He⁺ beside a point charge of −1 at a separation of 0.4: a two-sided bound from Temple's inequality, and the terms that raise the lower bound

An electron moves around two fixed point charges on the z axis: A, of charge 2, at z = −0.2, and B, of charge −1, at z = 0.2. Its distances are a from A and b from B. E is the ground-state energy. In atomic units, without the constant Coulomb energy between A and B,
  H = −∇²/2 + V, with V = 1/b − 2/a.
The task is to bound E from both sides, without a basis set. Proved bounds are rounded outwards at each step, starting from unrounded values. The window and the final percentages come from the printed energies, and a number after “at most” is rounded up.

The configurations are |a − b| ≤ 0.4 ≤ a + b. Let c = (a² + b² − 0.16)/(2ab), the cosine of the angle between the directions to A and B. The lowest state is unique and has no nodes, so it is a function of a and b. With Δ = ∇²,
  |∇a|² = 1, |∇b|² = 1, ∇a·∇b = c, Δa = 2/a, Δb = 2/b.

Let E₁ be the next level among states of this form, or the start of their continuum if there is none. On these states (H − E)(H − E₁) ≥ 0, as no level lies between. For a trial state with mean ⟨H⟩ < E₁ and variance σ² = ⟨H²⟩ − ⟨H⟩², that gives
  ⟨H⟩ − σ²/(E₁ − ⟨H⟩) ≤ E ≤ ⟨H⟩ (Temple's inequality).
E₁ may be replaced by a proved lower bound that is still above ⟨H⟩, but not by a variational estimate, which is too high. So first bound E₁ from below.

Leaving out the nonnegative term 1/b can only lower each level. What is left is K = −∇²/2 − 2/a. This is hydrogen-like, with levels −2/n², and among all states with this angular momentum about the axis there is one with n = 1 below those with n = 2. This proves E₁ ≥ −0.5.

So use E₁ ≥ −0.5. Now take ψ = P exp(−S). For any function g,
  H(g exp(−S)) = (Wg + ∇S·∇g − Δg/2) exp(−S), with W = V + ΔS/2 − |∇S|²/2.
The variance is the mean square of Hψ/ψ − ⟨H⟩, the deviation of the local energy. Each round shows how much of it lies in a few regions, but chooses its term by scanning a fixed list of 17 terms for P and 3 for S, with S limited to three terms in all. A constant in a denominator is tried at two values, and the better is used. Terms are ranked by the lower bound that they give. The best term, one of the next four, the one with the lowest ⟨H⟩ and a few drawn at random are shortlisted and optimized more thoroughly, and the best of them is kept. A large variational calculation, which is no part of the proof, is done first to set the regions and the constants, to measure gains and to judge when to stop.
The tables below are only computed. Those of the shortlists use unrounded values, and leave out near-ties with the best. For each state that is kept, P is optimized again after S is rounded, and ⟨H⟩ and σ² are enclosed by quadrature with rigorous error bounds.

Start with S = 2.03a − 0.74b and P = 1. The local energy is
  W = 0.03/a + 0.26/b − 2.33425 + 1.5022c,
so its mean and variance follow from those of its terms, which are shown rounded:
  term | mean | covariances with the terms so far
  1/a | 1.366 | 2.128
  1/b | 1.0811 | 0.605, 0.6810
  c | 0.8971 | −0.1768, −0.1201, 0.03811
Then ⟨H⟩ ≈ −0.6646 and σ² ≤ 0.0337. Temple's correction is at most 0.0337/0.164 ≤ 0.206, which proves −0.871 ≤ E ≤ −0.664.

Round 1. Of four regions, which may overlap, those with the most variance are:
  region | probability | share of σ² | mean deviation there
  a < 0.4 | 10% | 66% | −0.14
  b < 0.2 | under 0.5% | 27% | 0.4
  c < 0.7 | 8% | 70% | −0.27
With S = αa + βb, some shortlisted terms for P have these values of ∇S·∇g − Δg/2:
  g = 1/(0.5 + b)²: 2/(b(0.5 + b)³) − 2β/(0.5 + b)³ − 2αc/(0.5 + b)³ − 3/(0.5 + b)⁴
  g = 1/(3 + b): 1/(b(3 + b)²) − β/(3 + b)² − αc/(3 + b)² − 1/(3 + b)³
  g = b²: −3 + 2βb + 2αbc
With all the parameters optimized again for each shortlisted term:
  term | its coefficient | ⟨H⟩ | σ² | lower bound
  1/(0.5 + b)² in P | −0.013 | −0.6631 | 0.0312 | −0.855
  (a − b)² in S | 0.23 | −0.6625 | 0.0108 | −0.729
  1/(3 + b) in P | −26000 | −0.6655 | 0.0318 | −0.858
  b² in P | 0.044 | −0.6654 | 0.0311 | −0.854
Keep (a − b)² in S, although 1/(3 + b) in P gives a lower ⟨H⟩. Rounded, S = 2.13a − 0.78b + 0.23(a − b)² and P = 1.
Then ⟨H⟩ ≈ −0.66257 and σ² ≤ 0.0109. Temple's correction is at most 0.0109/0.162 ≤ 0.0673, which proves −0.7299 ≤ E ≤ −0.6625.

Round 2. Of four regions, which may overlap, those with the most variance are:
  region | probability | share of σ² | mean deviation there
  a < 0.4 | 11% | 55% | 0.02
  b < 0.2 | 1% | 13% | −0.25
  c < 0.7 | 9% | 44% | −0.04
With S = αa + βb + γ(a − b)², some shortlisted terms for P have these values of ∇S·∇g − Δg/2:
  g = 1/(1 + a + b): 1/(a(1 + a + b)²) + 1/(b(1 + a + b)²) − α(1 + c)/(1 + a + b)² − β(1 + c)/(1 + a + b)² − 2(1 + c)/(1 + a + b)³
  g = ab: −a/b − b/a − c + αb + βa + 2γa(a − b)(c − 1) + 2γb(1 − c)(a − b) + αac + βbc
  g = 1/(a + b): 1/(a(a + b)²) + 1/(b(a + b)²) − α(1 + c)/(a + b)² − β(1 + c)/(a + b)² − 2(1 + c)/(a + b)³
  g = a²: −3 + 2αa + 4γa(1 − c)(a − b) + 2βac
  g = (a + b)²: −2(a + b)/a − 2(a + b)/b − 2(1 + c) + 2α(1 + c)(a + b) + 2β(1 + c)(a + b)
With all the parameters optimized again for each shortlisted term:
  term | its coefficient | ⟨H⟩ | σ² | lower bound
  1/(1 + a + b) in P | 0.33 | −0.66685 | 0.00103 | −0.6730
  ab in P | 0.12 | −0.66615 | 0.00260 | −0.6818
  1/(a + b) in P | 0.019 | −0.66577 | 0.00306 | −0.6842
  a² in P | 0.10 | −0.66600 | 0.00292 | −0.6836
  (a + b)² in P | 0.030 | −0.66615 | 0.00260 | −0.6818
Keep 1/(1 + a + b) in P. Rounded, S = 2.05a − 0.855b + 0.26(a − b)² and P = 1 + 0.33/(1 + a + b).
Then ⟨H⟩ ≈ −0.666845 and σ² ≤ 0.00105. Temple's correction is at most 0.00105/0.166 ≤ 0.00633, which proves −0.67318 ≤ E ≤ −0.66684.

Round 3. Of four regions, which may overlap, those with the most variance are:
  region | probability | share of σ² | mean deviation there
  a < 0.4 | 10% | 61% | −0.002
  b < 0.2 | under 0.5% | 43% | −0.06
  c < 0.7 | 8% | 70% | −0.010
With S = αa + βb + γ(a − b)², some shortlisted terms for P have these values of ∇S·∇g − Δg/2:
  g = (a − b)³: −3(a − b)²/a + 3(a − b)²/b + 6(a − b)(c − 1) + 3α(1 − c)(a − b)² + 3β(a − b)²(c − 1) + 12γ(1 − c)(a − b)³
  g = 1/(0.5 + b): 1/(b(0.5 + b)²) − β/(0.5 + b)² + 2γ(1 − c)(a − b)/(0.5 + b)² − αc/(0.5 + b)² − 1/(0.5 + b)³
  g = 1/(0.5 + a): 1/(a(0.5 + a)²) − α/(0.5 + a)² + 2γ(a − b)(c − 1)/(0.5 + a)² − βc/(0.5 + a)² − 1/(0.5 + a)³
  g = 1/(0.5 + b)²: 2/(b(0.5 + b)³) − 2β/(0.5 + b)³ + 4γ(1 − c)(a − b)/(0.5 + b)³ − 2αc/(0.5 + b)³ − 3/(0.5 + b)⁴
With all the parameters optimized again for each shortlisted term:
  term | its coefficient | ⟨H⟩ | σ² | lower bound
  (a − b)³ in P | −0.15 | −0.6668612 | 4.40×10⁻⁵ | −0.667125
  1/(0.5 + b) in P | −0.042 | −0.6668217 | 7.89×10⁻⁴ | −0.67155
  1/(0.5 + a) in P | 0.021 | −0.6668369 | 8.94×10⁻⁴ | −0.67220
  1/(0.5 + b)² in P | −0.010 | −0.6668371 | 7.34×10⁻⁴ | −0.67124
Keep (a − b)³ in P. Rounded, S = 2.035a − 0.838b + 0.283(a − b)² and P = 1 + 0.33/(1 + a + b) − 0.15(a − b)³.
Then ⟨H⟩ ≈ −0.6668623 and σ² ≤ 4.50×10⁻⁵. Temple's correction is at most 4.50×10⁻⁵/0.166 ≤ 2.72×10⁻⁴, which proves −0.667135 ≤ E ≤ −0.666862.

Round 4. Of four regions, which may overlap, those with the most variance are:
  region | probability | share of σ² | mean deviation there
  a < 0.4 | 10% | 48% | −0.002
  b < 0.2 | under 0.5% | 31% | −0.020
  c < 0.7 | 8% | 51% | −0.003
With S = αa + βb + γ(a − b)², some shortlisted terms for P have these values of ∇S·∇g − Δg/2:
  g = 1/(5 + a + b): 1/(a(5 + a + b)²) + 1/(b(5 + a + b)²) − α(1 + c)/(5 + a + b)² − β(1 + c)/(5 + a + b)² − 2(1 + c)/(5 + a + b)³
  g = (a − b)⁴: −4(a − b)³/a + 4(a − b)³/b + 12(a − b)²(c − 1) + 4α(1 − c)(a − b)³ + 4β(a − b)³(c − 1) + 16γ(1 − c)(a − b)⁴
  g = a: −1/a + α + 2γ(1 − c)(a − b) + βc
With all the parameters optimized again for each shortlisted term:
  term | its coefficient | ⟨H⟩ | σ² | lower bound
  1/(a + b) in P | no gain (meaning under about 1% of what is left to gain)
  1/(5 + a + b) in P | 0.49 | −0.6668710 | 3.74×10⁻⁵ | −0.667095
  (a − b)⁴ in P | −0.076 | −0.6668623 | 1.48×10⁻⁵ | −0.666951
  a in P | no gain
  a² in P | 0.0041 | −0.6668726 | 3.44×10⁻⁵ | −0.667079
Keep (a − b)⁴ in P, although a² in P gives a lower ⟨H⟩. Rounded, S = 2.034a − 0.8366b + 0.274(a − b)² and P = 1 + 0.332/(1 + a + b) − 0.16(a − b)³ − 0.07(a − b)⁴.
Then ⟨H⟩ ≈ −0.66686169 and σ² ≤ 1.52×10⁻⁵. Temple's correction is at most 1.52×10⁻⁵/0.166 ≤ 9.16×10⁻⁵, which proves −0.6669533 ≤ E ≤ −0.6668616.

Round 5. Of four regions, which may overlap, those with the most variance are:
  region | probability | share of σ² | mean deviation there
  a < 0.4 | 10% | 17% | 0.0003
  a > 2.5 | 5% | 37% | −0.010
  c < 0.7 | 8% | 17% | 0.0001
With S = αa + βb + γ(a − b)², some shortlisted terms for P have these values of ∇S·∇g − Δg/2:
  g = b: −1/b + β + 2γ(a − b)(c − 1) + αc
  g = b²: −3 + 2βb + 4γb(a − b)(c − 1) + 2αbc
With all the parameters optimized again for each shortlisted term:
  term | its coefficient | ⟨H⟩ | σ² | lower bound
  b in P | no gain
  b² in P | 0.0032 | −0.6668714 | 8.46×10⁻⁶ | −0.666922
  ab in P | 0.0039 | −0.6668730 | 6.52×10⁻⁶ | −0.666912
  a² in P | 0.0038 | −0.6668728 | 6.18×10⁻⁶ | −0.666910
  (a + b)² in P | 0.00099 | −0.6668730 | 6.56×10⁻⁶ | −0.666912
Keep a² in P, although (a + b)² in P gives a lower ⟨H⟩. Rounded, S = 2.039a − 0.832b + 0.274(a − b)² and P = 1 + 0.316/(1 + a + b) − 0.16(a − b)³ − 0.074(a − b)⁴ + 0.004a².
Then ⟨H⟩ ≈ −0.66687281 and σ² ≤ 6.30×10⁻⁶. Temple's correction is at most 6.30×10⁻⁶/0.166 ≤ 3.80×10⁻⁵, which proves −0.6669109 ≤ E ≤ −0.6668728.
Only five rounds were planned, so stop here.

The window is 3.8×10⁻⁵ wide, at most 5.8×10⁻⁵ of the binding energy below the continuum at 0. The large variational calculation gives E ≈ −0.6668734 and E₁ ≤ −0.138 (computed). So 98% of the window lies below E, and a better bound on E₁ could cut Temple's correction by at most 69%.